Choosing N-representability conditions beyond P, Q and G: 7 electrons in 7 orbitals of the radical C[CH]B1CO1

The radical C₃H₆BO (SMILES C[CH]B1CO1, with its heavy atoms numbered from the left). Bond lengths in Å: C2–B 1.49; B–C4 1.52. We keep 7 electrons in 7 localized ROHF/6-31G* orbitals of the doublet, and freeze the other 30. Filled in the mean field: 1 = σ(C2–B), 2 = σ(B–C4), 3 = p(O). Half filled: 4 = p(C2). Empty: 5 = π*(C2–B), 6 = σ*(B–C4), 7 = σ*(C2–B).

H = Σ h_pq E_pq + ½ Σ (pq|rs)(E_pq E_rs − δ_qr E_ps), where E_pq = a_p†a_q + b_p†b_q, and a and b annihilate up and down electrons. Our bounds are for this finite model, defined by these rounded integrals, with h_pq = h_qp, (pq|rs) = (qp|rs) = (rs|pq) and all others zero. Repulsion integrals under 12 were replaced by their mean field. All energies are in millihartree.
h11 = −3050, h22 = −2739, h33 = −2614, h44 = −2211, h55 = −2268, h66 = −2046, h77 = −1993, h12 = −53, h13 = −1, h16 = 4, h17 = 77, h23 = −1, h24 = −20, h26 = −163, h27 = −15, h34 = −24, h35 = 54, h45 = 143, h46 = −32, h56 = −14, h67 = 86
(11|11) = 695, (11|22) = 315, (11|33) = 266, (11|44) = 485, (11|55) = 432, (11|66) = 369, (11|77) = 620, (22|22) = 633, (22|33) = 331, (22|44) = 240, (22|55) = 376, (22|66) = 557, (22|77) = 343, (33|33) = 685, (33|44) = 220, (33|55) = 378, (33|66) = 339, (33|77) = 292, (44|44) = 485, (44|55) = 343, (44|66) = 269, (44|77) = 459, (55|55) = 456, (55|66) = 404, (55|77) = 444, (66|66) = 544, (66|77) = 392, (77|77) = 605
(14|14) = 59, (15|15) = 24, (16|16) = 19, (17|17) = 128, (25|25) = 19, (26|26) = 129, (27|27) = 13, (35|35) = 59, (45|45) = 56, (47|47) = 24, (56|56) = 27, (57|57) = 34, (67|67) = 25
(11|16) = −33, (11|17) = 45, (11|24) = 13, (11|26) = 80, (11|27) = −20, (11|34) = 29, (11|35) = −44, (11|45) = 22, (22|16) = 30, (22|17) = −56, (22|24) = −19, (22|26) = −42, (22|27) = 22, (22|35) = −26, (22|45) = −47, (22|46) = 16, (33|17) = −40, (33|27) = 24, (33|34) = −56, (33|35) = 106, (33|45) = −59, (33|67) = 29, (44|16) = −17, (44|17) = 81, (44|24) = 13, (44|26) = 45, (44|27) = −16, (44|34) = 22, (44|35) = −22, (44|45) = 72, (44|46) = −18, (55|17) = −44, (55|26) = 69, (55|35) = −30, (55|45) = −36, (66|16) = 19, (66|17) = −65, (66|24) = −12, (66|27) = 15, (66|35) = −31, (66|45) = −47, (66|46) = 14, (77|16) = −23, (77|17) = 32, (77|26) = 83, (77|27) = −12, (77|34) = 23, (77|35) = −41, (77|45) = 19
(12|26) = 13, (14|47) = 18, (14|57) = 33, (15|47) = 16, (15|56) = 13, (15|57) = −20, (16|67) = −16, (17|26) = −21, (17|35) = 14, (17|45) = 63, (17|46) = −12, (25|56) = 21, (25|57) = −12, (26|27) = −12, (26|35) = −21, (27|67) = 14, (34|35) = −23, (56|57) = −12

How cheaply can we bound the energy E of the lowest doublet to within 0.4? The variational 2-RDM (two-electron reduced density matrix) lower bound, or bootstrap, is a semidefinite program. Its unknowns are the one- and two-body moments (expectation values), and it minimizes ⟨H⟩ under conditions that the true state meets. The moments that it finds, the minimizer, need not be those of any state. They can be taken real, and averaged over spin rotations. For an open shell, averaging over rotations makes the program smaller but the bound weaker. We start with the sum rules ⟨N⟩ = 7, ⟨E_pq N⟩ = 7⟨E_pq⟩ and ⟨S²⟩ = ¾, and with ⟨O†O⟩ ≥ 0 for every O that removes two electrons (the P condition), adds two (Q) or moves one (G). At each step we try further conditions, going on to larger ones, up to a limit, if none gains much. We shortlist them by their results, and from that list keep the cheapest that meets the target, or else the cheapest that gains at least two thirds as much as the best.

For orbital 1, say, α1 = a1†a1, β1 = b1†b1, α1′ = 1 − α1, n1 = E11, m1 = 2 − n1, q1 = n1 − 1, S1 is its spin, and z1, s1 and d1 project on zero, single and double occupation. A configuration lists the number of electrons in each orbital. The upper bound comes from a trial state, here the lowest doublet eigenvector, at −11554.074. Its main configurations, with their weights rounded down, are 2221000 98.1%, 2021020 0.67%, 0221002 0.31%, 1220101 0.24%, 2201200 0.20%, 2111110 0.06%. Numbers are computed in floating point unless they are called proved. Proved bounds are rounded outwards. Unproved energies and gains can be off by 1 in their last digit, as we round them so that they add up. Working uses the printed numbers, an expectation value given without working uses the unrounded moments, and a 0 may be a small number rounded.

Step 1. P, Q and G give −11559.607, which leaves a gap of 5.533. We show a few of the moments, rounded, in units of 10⁻⁴. We mostly pick ones that differ a lot from the trial state's, or that a test below depends on.
moment | meaning | trial state | minimizer
d5 | π*(C2–B) doubly occupied | 24 | 48
z2 | σ(B–C4) empty | 73 | 84
m1m3 | holes in σ(C2–B) times holes in p(O) | 2 | 123
S2·S4 | spin correlation of σ(B–C4) and p(C2) | 0 | 34
S4·S5 | spin correlation of p(C2) and π*(C2–B) | 0 | −24
E71 | an electron from σ(C2–B) to σ*(C2–B) | −25 | −38
E71E54 | electrons from σ(C2–B) to σ*(C2–B) and from p(C2) to π*(C2–B) | −670 | −905
Against the trial state, the minimizer changes the terms of H that move no electrons by +7.83. Among the others, it saves most on moving two electrons from σ(C2–B) and p(C2) to π*(C2–B) and σ*(C2–B) (−3.30), then an electron from σ(C2–B) to σ*(C2–B) (−1.18), then a pair from p(O) to π*(C2–B) (−1.13).

To find the numbered tests, we scan thousands of simple inequalities at the minimizer, and pick a few that it breaks, favouring short ones with a large estimated gain. For contrast, we sometimes add one that it meets.

(1) The spin of p(C2) can couple to σ(B–C4) only while that holds one electron, and S2·S4 is −¾ in a singlet and ¼ in a triplet. So S2·S4 ≤ ¼ s2.
⟨¼ s2 − S2·S4⟩ = ¼(15) − 34 ≈ −30, which is impossible. The trial state gives 2.7.

(2) The spin of π*(C2–B) can't pair fully with p(O), p(C2) and σ*(C2–B) at once. They have spin j ≤ 3/2, and its product with a spin ½ is at least −(j + 1)/2. So S5·(S3 + S4 + S7) ≥ −(5/4) s5.
⟨(5/4) s5 + S3·S5 + S4·S5 + S5·S7⟩ = (5/4)(15) + (−9) + (−24) + (−12) = −26.25, which is impossible. The trial state gives 38. Mixing in 26.25/64.25 ≈ 41% of the trial state would repair it, so alone it can close at most that much of the gap.

Erdahl's T1 condition is ⟨O†O + OO†⟩ ≥ 0 for any sum O of products of three annihilators. The three-body terms cancel. T2 is like T1, but for products of a creator followed by two annihilators. T2′ extends T2 by letting each of its two squares add its own single annihilators, on any of the same orbitals, to O. Braces limit O to some orbitals. Three sets in braces give the orbitals for each of O's three factors. Doublet or quartet limits O to that spin. We can ask that a few orbitals have a positive reduced density matrix, with only the electron numbers and spins that the other orbitals can complete. Its higher moments are new unknowns, shared with any other condition on those orbitals. Occupation probabilities are only the diagonal of a density matrix: each pattern of up and down electrons on the orbitals gets a nonnegative probability. The stability condition is ⟨[O†, [H, O]]⟩ ≥ 0 for every combination O of the E_pq, which keeps N and S and so can't lower the energy.
A condition's cost is its number of Lagrange multipliers: one for an equation or inequality, and r(r + 1)/2 for each spin block with r rows, which makes 3724 for P, Q and G. Its least eigenvalue is that of its matrix at the current minimizer, in the moments' units, with a row for each distinct product of operators. Its gain is the rise in the bound when we add it and solve again. A density matrix has a row for each allowed state. Higher moments are chosen to make the least eigenvalue as large as possible, even where kept conditions share them.
To search for good orbitals for a type of condition, we estimate the gains of many choices, solve with up to three of the most promising, and list the best. Other candidates may just take the orbitals of a numbered test. In all we solve with 19 conditions, and list 9.
condition | cost | least eigenvalue | gain
(2) alone | 1 | – | 0.071
occupation probabilities of {1,2,7} | 36 | −0.21 | 0.024
(1) for every choice of orbitals | 42 | – | 0.102
T2 on {1,7}†{1,7}{4,5} | 172 | −30 | 0.972
T1 on {1,4,5,7} | 220 | −24 | 0.982
quartet T2 on {1,4,5,7} | 300 | −21 | 0.964
density matrices of {1,2,7}, {1,4,7} and {3,5,7} | 315 | −2.8 | 1.361
T2′ on {1,7}†{4,7}{1,4,5} | 520 | −28 | 0.951
stability condition | 1225 | – | 0.000
Nothing comes from the stability condition, since P, Q and G are the same in any orbitals, so that no rotation of the minimizer can lower its energy. We keep T2 on {1,7}†{1,7}{4,5}, and the gap falls to 4.561.

Step 2.
moment | meaning | trial state | minimizer
d5 | π*(C2–B) doubly occupied | 24 | 45
S2·S4 | spin correlation of σ(B–C4) and p(C2) | 0 | 32
S4·S5 | spin correlation of p(C2) and π*(C2–B) | 0 | −39
E53² | a pair from p(O) to π*(C2–B) | −900 | −1086
E71E54 | electrons from σ(C2–B) to σ*(C2–B) and from p(C2) to π*(C2–B) | −670 | −887

(3) X = β2′ + β4 + β5 − α2′ − α5 takes integer values, so X(X − 1) ≥ 0.
⟨½X(X − 1)⟩ = ⟨α2′ + α5 − α2′β2′ − α2′β4 + β2′β4 + α2′α5 − β2′α5 − α2′β5 + β2′β5 − β4α5 + β4β5 − α5β5⟩ = 95 + 53 − 86 − 62 + 41 + 19 − 20 − 20 + 19 − 39 + 13 − 45 = −32, which is impossible. The trial state gives 26.7.

(4) W = S4·S5 − 2 S1·S5 vanishes unless π*(C2–B) has an unpaired electron. If only orbital 4 has one too, W ≥ −¾, and if only 1 has, W ≥ −½. If both have, W is −¼ in the quartet and ¼ ± ½√7 in the doublets. So, rounding down, W ≥ −(9/8) s5.
⟨(9/8) s5 + S4·S5 − 2 S1·S5⟩ = (9/8)(17) + (−39) − 2(8) ≈ −36, which is impossible. The trial state gives 38.

We solve with 26 conditions, and list 12. From a long list like this one we also drop some at random, but never the best of all.
condition | cost | least eigenvalue | gain
T2′ on {4,5} | 81 | −18 | 0.066
density matrix of {1,4,5} | 105 | −1.4 | 0.149
density matrix of {3,5,7} | 105 | −2.2 | 0.449
T2 on {4,5,6,7}†{5}{3,4} | 172 | −21 | 0.187
(4) for every choice of orbitals | 210 | – | 0.128
(3) for every choice of orbitals | 210 | – | 0.078
T2′ on {2,6}†{2,4}{4,6} | 231 | −37 | 0.180
T1 on {1,3,4,5,7} | 875 | −24 | 1.240
density matrix of {1,4,5,7} | 943 | −0.85 | 1.749
stability condition | 1225 | – | 0.000
quartet T2 on {1,3,4,5,6,7}†{1,4,5,7}{3,4,5,7} | 1830 | −28 | 1.276
density matrices of {1,4,5,7} and {3,4,5,7} | 1886 | −0.92 | 2.323
We keep the density matrix of {1,4,5,7}, and the gap falls to 2.812.

Step 3.
moment | meaning | trial state | minimizer
m1m2 | holes in σ(C2–B) times holes in σ(B–C4) | 5 | 99
m1n6 | holes in σ(C2–B) times electrons in σ*(B–C4) | 9 | 114
m3n5 | holes in p(O) times electrons in π*(C2–B) | 105 | 147
E42n4 | an electron from σ(B–C4) to p(C2), times electrons in p(C2) | 15 | −18
E71E54 | electrons from σ(C2–B) to σ*(C2–B) and from p(C2) to π*(C2–B) | −670 | −739

(5) This tests the amplitude for moving an electron from p(C2) to σ*(B–C4) with the T1 operators u = a2b4a6, v = a2a4b4 and w = a4b4a6, writing (u,v) for ⟨u†v + vu†⟩.
(u,u) = ⟨α2β4α6 + α2′β4′α6′⟩ = ⟨α2′ − α2′β4 − α2′α6 + β4α6⟩ = 94 − 58 − 86 + 40 = −10, which is already impossible
(v,v) = ⟨α2α4β4 + α2′α4′β4′⟩ = ⟨α2′ − α2′α4 − α2′β4 + α4β4⟩ = 94 − 41 − 58 + 32 = 27
(w,w) = ⟨α4β4α6 + α4′β4′α6′⟩ = ⟨1 − α4 − β4 − α6 + α4β4 + α4α6 + β4α6⟩ = 10000 − 5000 − 5000 − 88 + 32 + 45 + 40 = 29
(u,v) = ⟨a6†a4α2′ − a6†a4β4⟩ = 2 − 21 = −19
(u,w) = ⟨−a4†a2 + a4†a2β4 + a4†a2α6⟩ = −6 + (−9) + 2 = −13
(v,w) = ⟨−a6†a2 + a6†a2α4 + a6†a2β4⟩ = −33 + 18 + 13 = −2
For O = 3u + v + w, (O,O) = 9(−10) + 27 + 29 + 6(−19) + 6(−13) + 2(−2) = −230, which is impossible. The trial state gives 50.

(6) X = α4 + α5 − α3′ takes integer values, so X(X − 1) ≥ 0.
⟨½X(X − 1)⟩ = ⟨α3′ − α3′α4 − α3′α5 + α4α5⟩ = 44 − 33 − 41 + 20 = −10, which is impossible. The trial state gives 1.9. So alone it can close at most 10/11.9 ≈ 84% of the gap.

(7) Let T = S3 + S4 + S5, the spin of p(O), p(C2) and π*(C2–B), and X = s4 − s3 − s5. If just 4 is singly occupied, X = 1 and a spin is left over, so T² ≥ ¾. Otherwise X ≤ 0. So T² ≥ ¾X.
⟨T² − ¾X⟩ = ⟨(3/2) s3 + (3/2) s5 + 2 S3·S4 + 2 S3·S5 + 2 S4·S5⟩ = (3/2)(16) + (3/2)(43) + 2(−19) + 2(−13) + 2(−5) = 14.5, so it holds. The trial state gives 66.

We solve with 22 conditions, and list 11.
condition | cost | least eigenvalue | gain
(6) alone | 1 | – | 0.070
(6) for every choice of orbitals | 35 | – | 0.087
occupation probabilities of {2,4,6} | 36 | −0.65 | 0.060
T1 on {2,4,6} | 37 | −36 | 0.202
T1 on {1,2,4,6} | 220 | −36 | 0.368
T2 on {2,4,5,6}†{2,4}{2,4,6} | 606 | −36 | 0.228
stability condition | 1225 | – | 0.000
T2′ on {2,4,5,6}†{2,4}{4,5,6} | 1588 | −38 | 0.333
density matrices of {1,2,6,7} and {2,4,5,6} | 1886 | −0.87 | 1.501
T1 on {1,2,3,4,6,7} | 2695 | −43 | 0.871
T2 on {1,2,3,4,6,7}†{1,2,7}{1,2,6,7} | 4761 | −31 | 0.639
We keep the density matrices of {1,2,6,7} and {2,4,5,6}, and the gap falls to 1.311.

Step 4. The unit is now 10⁻⁵.
moment | meaning | trial state | minimizer
z3 | p(O) empty | 264 | 315
m1m3 | holes in σ(C2–B) times holes in p(O) | 24 | 375
m3n5 | holes in p(O) times electrons in π*(C2–B) | 1049 | 1258
n5n6 | electrons in π*(C2–B) times electrons in σ*(B–C4) | 89 | 373
E71E54 | electrons from σ(C2–B) to σ*(C2–B) and from p(C2) to π*(C2–B) | −6702 | −7138
Against the trial state, the minimizer changes the terms of H that move no electrons by +2.96. Among the others, it saves most on moving two electrons from σ(C2–B) and p(C2) to π*(C2–B) and σ*(C2–B) (−0.53), then two electrons from σ(B–C4) and p(O) to π*(C2–B) and σ*(B–C4) (−0.48), then an electron from σ*(B–C4) to σ*(C2–B) (−0.44).

(8) While p(O) holds one electron, the other orbitals have spin 0 or 1, to make ½ in all. Then S3·S = ½(S² + S3² − (S − S3)²) is ¾ or −¼. So S3·S ≤ ¾ s3.
⟨S3·S⟩ = ⟨¾ s3 + S1·S3 + S2·S3 + S3·S4 + S3·S5 + S3·S6 + S3·S7⟩ = ¾(134) + 35 + (−2) + 11 + (−115) + 5 + 38 = 72.5
⟨¾ s3 − S3·S⟩ = ¾(134) − 72.5 = 28, so it holds. The trial state gives 83.

(9) This tests the spins and occupations of p(O), p(C2) and π*(C2–B) with the T1 operators u = a3a4b5 and v = b3a4a5.
(u,u) = ⟨α3α4β5 + α3′α4′β5′⟩ = ⟨α3′ − α3′α4 − α3′β5 + α4β5⟩ = 382 − 239 − 276 + 199 = 66
(v,v) = ⟨β3α4α5 + β3′α4′α5′⟩ = ⟨β3′ − β3′α4 − β3′α5 + α4α5⟩ = 382 − 246 − 276 + 187 = 47
(u,v) = ⟨−a3†b5†b3a5⟩ = −77
For O = u + v, (O,O) = 66 + 47 + 2(−77) = −41, which is impossible. The trial state gives 38.

(10) This tests the spins and occupations of p(O), π*(C2–B) and σ*(C2–B) with the T2 operators u = b3†a3a5, v = b1†a1a5, w = b4†a3a5 and x = b7†a5a7.
(u,u) = ⟨α3β3′α5 + α3′β3α5′⟩ = ⟨α3′ − α3′β3′ − α3′α5 + β3′α5⟩ = −9, which is already impossible
(v,v) = ⟨α1β1′α5 + α1′β1α5′⟩ = ⟨α1′ − α1′β1′ − α1′α5 + β1′α5⟩ = 255
(w,w) = ⟨α3β4′α5 + α3′β4α5′⟩ = ⟨α5 + α3′β4 − α3′α5 − β4α5⟩ = 177
(x,x) = ⟨α5α7β7′ + α5′α7′β7⟩ = ⟨β7 + α5α7 − α5β7 − α7β7⟩ = 173
(u,v) = ⟨−a1†b3†b1a3⟩ = 24
(u,w) = ⟨b4†b3α3′ − b4†b3α5⟩ = −50
(u,x) = ⟨a3†b7†b3a7⟩ = −26
(v,w) = ⟨−a1†b4†b1a3⟩ = −29
(v,x) = ⟨a1†b7†b1a7⟩ = 145
(w,x) = ⟨a7†b4†b7a3⟩ = 16
For O = 6u − v + w + x, (O,O) = 36(−9) + 255 + 177 + 173 − 12(24) + 12(−50) + 12(−26) − 2(−29) − 2(145) + 2(16) = −1119, which is impossible. The trial state gives 525.

We solve with 17 conditions, and list 10.
condition | cost | least eigenvalue | gain
(8) alone | 1 | – | 0.000
occupation probabilities of {3,4,5} | 36 | −1.4 | 0.053
(9) for every choice of orbitals | 105 | – | 0.039
T2 on {1,3,4,7}†{5}{1,3,7} | 378 | −30 | 0.031
T1 on {1,2,3,4,5,7} | 2695 | −99 | 0.258
quartet T2 on {1,3,4,5,6,7} | 4095 | −74 | 0.194
T2′ on {1,3,4,5,7}†{1,3,7}{1,3,5,7} | 4120 | −103 | 0.090
all of T1 | 6958 | −136 | 0.545
quartet T2 on {1,3,4,5,6,7}†{1,3,4,5,6,7}{2,3,4,5,6,7} | 8001 | −92 | 0.295
quartet T2 | 10878 | −98 | 0.394
We keep all of T1, and the gap falls to 0.766.

Step 5. The unit is now 10⁻⁴.
moment | meaning | trial state | minimizer
m1m3 | holes in σ(C2–B) times holes in p(O) | 2 | 24
m1n5 | holes in σ(C2–B) times electrons in π*(C2–B) | 37 | 55
m2n5 | holes in σ(B–C4) times electrons in π*(C2–B) | 14 | 29
E71E54 | electrons from σ(C2–B) to σ*(C2–B) and from p(C2) to π*(C2–B) | −670 | −696
E71E64 | electrons from σ(C2–B) to σ*(C2–B) and from p(C2) to σ*(B–C4) | 111 | 191

condition | cost | least eigenvalue | gain
density matrices of {1,2,3}, {1,2,4}, {1,3,5} and {3,4,5} | 420 | −0.13 | 0.078
T2′ on {1,3,4,5,7} | 10455 | −4.8 | 0.060
T2′ on {3,4,5,6,7}†{1,2,3,7}{1,2,3,4,5,7} | 17710 | −9.7 | 0.354
T2′ on {1,3,4,5,6,7} | 30201 | −7.1 | 0.208
We keep T2′ on {3,4,5,6,7}†{1,2,3,7}{1,2,3,4,5,7}, and the gap falls to 0.412.

Step 6.
moment | meaning | trial state | minimizer
m2n5 | holes in σ(B–C4) times electrons in π*(C2–B) | 14 | 24
m2q4 | holes in σ(B–C4) times excess electrons in p(C2) | 0 | −8
n5n6 | electrons in π*(C2–B) times electrons in σ*(B–C4) | 9 | 18
E76 | an electron from σ*(B–C4) to σ*(C2–B) | −31 | −34
E71E54 | electrons from σ(C2–B) to σ*(C2–B) and from p(C2) to π*(C2–B) | −670 | −679

condition | cost | least eigenvalue | gain
density matrices of {1,2,3}, {1,2,4}, {1,2,5} and {3,4,5} | 420 | −0.06 | 0.023
T2′ on {1,3,4,5,6,7} | 30201 | −2.2 | 0.051
T2′ on {1,2,3,4,5,6} | 30201 | −2.7 | 0.048
We keep the density matrices of {1,2,3}, {1,2,4}, {1,2,5} and {3,4,5}, and the gap falls to 0.389.

These six additions cost 28089, and meet the target. Leaving out each addition in turn would lose 0.000, 0.092, 0.135, 0.207, 0.301 and 0.023. So T2 on {1,7}†{1,7}{4,5}, the costliest that the target can spare, could now be dropped, which would save 172 and leave a gap of 0.389. For comparison, P, Q and G would leave 1.710 with all of T1 at a cost of 6958, or 0.125 with all of T2′ at a cost of 74781.

For the member of the multiplet with Sz = S, which S₊ annihilates, instead of the average over rotations, P, Q and G alone would cost 10675 and leave an energy gap of 2.245.

For the conditions that we kept, the Lagrange multipliers write H as a constant plus terms with nonnegative expectation values (a sum-of-squares certificate, too long to print). Rounding them and the trial state, checking in exact arithmetic and rounding the result outwards proves −11554.464 ≤ E ≤ −11554.073.
Evaluating the certificate in the trial state shows where the remaining gap is, rounded so as to add up: 0.006 in P, 0.013 in Q, 0.082 in G, 0.044 in the density matrix of {1,4,5,7}, 0.042 in the density matrices of {1,2,6,7} and {2,4,5,6}, 0.102 in all of T1, 0.095 in T2′ on {3,4,5,6,7}†{1,2,3,7}{1,2,3,4,5,7} and 0.005 in the density matrices of {1,2,3}, {1,2,4}, {1,2,5} and {3,4,5}. The other condition has under 0.001.